The hyperfine ground state of an organic triplet with 9 nuclei

A spin 1, S₁, has H = Σ A S₁·I (model values, MHz) with 2 × ¹⁴N (I = 1, A = 10), 4 × ¹H (I = 1/2, A = 8), 1 × ¹³C (I = 1/2, A = 6) and 2 × ¹H (I = 1/2, A = −12). Bound the lowest energy E₀.

Bounds are rounded outwards (lower ones down, upper ones up), term by term in the sums for δ. Errors come from the printed bounds.

E₀ is at least the sum of the minima of H's parts, and for spins a ≤ b a dot product lies between −a(b+1) and ab. Nucleus by nucleus, E₀ ≥ −2×10×1×(1 + 1) − 4×8×(1/2)×(1 + 1) − 6×(1/2)×(1 + 1) − 2×12×1×(1/2) = −90.

Call the groups' total spins S₂ to S₅. A star of bonds has no sign problem, so by Perron–Frobenius the ground state has each at its largest size, K = 2×1 = 2 for S₂, 4×1/2 = 2 for S₃, 1/2 for S₄ and 2×1/2 = 1 for S₅. Lieb–Mattis gives its total spin, S = |2 + 2 + 1/2 − 1 − 1| = 5/2. The collinear state gives E₀ ≤ −1×(10×2 + 8×2 + 6×1/2 + 12×1) = −51, and group by group E₀ ≥ −10×1×(2 + 1) − 8×1×(2 + 1) − 6×(1/2)×(1 + 1) − 12×1×1 = −72.

Slice the couplings into nested layers, each with one coupling to a sum of spins S(…):
  2 S₁·S₂ ≥ −2×1×(2 + 1) = −6
  2 S₁·S(2,3) ≥ −2×1×(4 + 1) = −10
  6 S₁·S(2,3,4) ≥ −6×1×(9/2 + 1) = −33
  −12 S₁·S₅ ≥ −12×1×1 = −12
So E₀ ≥ −61.

The negative couplings give at least −12, and the positive ones can be treated better. Split S₁ into 2 spins 1/2, and minimize each alone. For spin 1/2 and A > 0 the ground state has every group up and the central spin down, mixed with single flip-flops. Its energy is −ΣAK/2 − δ, where the secular equation reads δ = Σ A²K/(2ΣAK + 2δ − A). Here 2ΣAK = 78 and A²K = 10²×2 = 200, 8²×2 = 128, 6²×1/2 = 18. The right side falls with δ, so upper and lower bounds alternate, starting from half the largest A:
  δ ≤ 5 gives δ ≥ 200/78 + 128/80 + 18/82 ≥ 2.564 + 1.6 + 0.219 = 4.383
  δ ≥ 4.383 gives δ ≤ 200/76.766 + 128/78.766 + 18/80.766 ≤ 2.606 + 1.626 + 0.223 = 4.455
  δ ≤ 4.455 gives δ ≥ 200/76.91 + 128/78.91 + 18/80.91 ≥ 2.6004 + 1.6221 + 0.2224 = 4.4449
  δ ≥ 4.4449 gives δ ≤ 200/76.8898 + 128/78.8898 + 18/80.8898 ≤ 2.6012 + 1.6226 + 0.2226 = 4.4464
So E₀ ≥ −12 − 2×(78/4 + 4.4464) = −59.8928.

From above, couple spins of sizes a and b to c (a ⊗ b → c), step by step. In a coupled state Sᵢ acts as gᵢS(X) (projection theorem), with g = 1 at first. Joining X to Y adds the energy G times the product S(X)·S(Y), where G = Σ A gᵢgⱼ over the bonds between them:
  Align S(1,5) to 2: g = 1/2, inner bonds −12×1 = −12.
  Align S(2,3,4) to 9/2: g = 1/9 for spin 1/2 and 4/9 for spin 2.
  S(1,5) with S(2,3,4), 2 ⊗ 9/2 → 5/2: product (8.75 − 6 − 24.75)/2 = −11, G = 10×(4/9)×(1/2) + 8×(4/9)×(1/2) + 6×(1/9)×(1/2) = 13/3, energy −143/3.
So E₀ ≤ −12 − 143/3 = −179/3, with S = 5/2.

Diagonalizing 45 states certifies −59.836 ≤ E₀ ≤ −59.835 MHz. Measured from the upper end, and relative to the 8.835 that it gains below the collinear state, the errors are 341% for nuclei, 138% for groups, 13% for layers, 0.65% for δ and 1.9% for the coupled state. At total Sᶻ = 5/2, ⟨Sᶻ⟩ ≈ −0.709 for S₁, 1.700 for S₂, 1.764 for S₃, 0.458 for S₄ and −0.712 for S₅, which add up to it apart from rounding.